Zero-point energy of ¹¹⁴Cd¹⁹F from local energies

The ²Σ⁺ state of ¹¹⁴Cd¹⁹F, not rotating and with electron spin ignored, is modelled in cm⁻¹ on the whole line by

H = −2.992 d²/dx² + V, V = 23380y² − 600y³ + 2400y⁴, y = 1 − e⁻ˣ < 1.

Here x = 1.7(r − 1.982) for a bond length r in Å, and the reduced mass 16.283 u gives the kinetic coefficient K = 2.992. V was fitted to CCSD(T)/def2-TZVPP energies from 1.79 to 2.41 Å (rms error 3 cm⁻¹ about its unrounded minimum) and made to keep a single well outside that range; the rounded numbers define H.

Enclose the lowest eigenvalue E₀, and test the spectroscopic formulas for ¹¹⁴Cd¹⁹F against it. All claims are about this model, not about experiment.

Bounds, including any figure marked "at least", are rounded outwards (lower ones down, upper ones up). Slacks and percentages come from the printed numbers.

Expanding, V = 23380(x² − 1.026x³ + 0.7245x⁴ + …). Perturbation theory then gives levels Y₀₀ + ωₑ(v + ½) − ωₑxₑ(v + ½)², with ωₑ = 2√(2.992·23380) = 528.97244, ωₑxₑ = 2.65017 and Dunham's constant Y₀₀ = 0.12434.

A Morse curve D(y − η)² has levels (2v + 1)√(KD)(1 − η) − K(v + ½)². With D = 23366 and η = 6.3×10⁻⁵, V minus that curve is about −9.274×10⁻⁵ + 2.944y + 14y² − 600y³ + 2400y⁴, which is at least −0.058 (lowest at y = −0.031). So

E₀ ≥ √(2.992·23366)·0.999937 − 2.992/4 − 0.058 ≥ 263.58.

For A = d/dx + W(y), H = K A†A + U with U = V − KW² + K(1 − y)dW/dy, so E₀ ≥ min U. A linear W repeats the Morse comparison. A term wy² in W would cancel the −600y³ at w ≈ −1.13, and keeps U bounded below for |w| < √(2400/2.992) = 28.3. Take

W = −0.5128 + 88.46y − 1.13y²,
U ≈ 263.886 + 0.01369y − 29.62y² − 1.841y³ + 2396y⁴.

U has minima 263.794 at y = −0.078 and 263.794 at y = 0.079, so E₀ ≥ 263.79. That removes 57% of the Morse bound's slack. It is still 0.16 under the best upper bound below, 263.9465795. In an uncertified grid solution the discarded K⟨A†A⟩ accounts for 0.00023 cm⁻¹, and the rest is the mean of U above the bound.

From above, take φ = exp(−88.08x − 88.6e⁻ˣ). Integrating by parts, 177.2⟨yⁿ⁺¹⟩ = (1.04 − n)⟨yⁿ⟩ + n⟨yⁿ⁻¹⟩, so ⟨y⟩ = 0.005869, ⟨y²⟩ = 0.00564466571, ⟨y³⟩ = 3.5662×10⁻⁵ and ⟨y⁴⟩ = 9.51699×10⁻⁵. The kinetic energy is 2.992·88.08/2, and

E₀ ≤ ⟨H⟩ ≈ 131.767680 + 131.972284 − 0.021397 + 0.228408, at most 263.94698.

The local energy Hφ/φ ≈ 264.282 + 10.6y − 107.1y² − 600y³ + 2400y⁴ has variance σ² = 0.69385. Also V ≥ 23400(y − 0.0002)² − 1, which puts E₁ above 785.9. Temple's inequality, E₀ ≥ ⟨H⟩ − σ²/(E₁ − ⟨H⟩), then lowers ⟨H⟩ by 0.69385/(785.9 − 263.94698) ≈ 0.001329, to E₀ ≥ 263.94564.

Now multiply φ by a polynomial F(y). Any positive ψ gives Barta's bound E₀ ≥ min Hψ/ψ, which is the factorization with W = −ψ′/ψ; a linear program chooses F for it. Temple's bound uses the F of lowest energy (Ritz's). Each slack is the distance below 263.9465795, relative to the anharmonic shift |E₀ − ωₑ/2| = 0.540.

degree ≤ | Barta | slack | Temple | slack | Ritz (upper) | time
0 | 260.21 | 692% | 263.94564 | 0.17% | 263.94698 | 200 ms
2 | 263.48 | 86% | 263.94561 | 0.18% | 263.94697 | 400 ms
4 | 263.81 | 25% | 263.9465760 | 0.00065% | 263.9465804 | 500 ms
6 | 263.9450 | 0.29% | 263.9465794 | 1.9×10⁻⁵% | 263.9465795 | 800 ms
8 | 263.94642 | 0.030% | 263.9465794 | 1.9×10⁻⁵% | 263.9465795 | 1.0 s

Barta's certificate for degree ≤ 4 is F = 1 − 0.007y + 0.07y² + 0.435y³ + 0.15y⁴. Its local energy dips to 263.817 at y = −0.072 and 263.817 at y = 0.067, while φ has an rms width of 0.075 in y. Sturm's theorem shows that neither F nor (H − 263.81)(Fφ)/φ has a root with y ≤ 1.

Barta's bound passes Temple's for φ alone at degree 8. For ¹¹⁴Cd¹⁹F the best enclosure is 263.9465794 ≤ E₀ ≤ 263.9465795 cm⁻¹. Hence ωₑ/2 = 264.486 is too high by at least 0.53, ωₑ/2 − ωₑxₑ/4 = 263.824 is too low by at least 0.12 and ωₑ/2 − ωₑxₑ/4 + Y₀₀ = 263.94802 is too high by at least 0.0014.

Gaps and ratios use the printed bounds unless stated. Intermediate decimals and uncertified values are each rounded from full precision. The final lower bound is the table's at degree 6, and the worked certificates are lower rungs.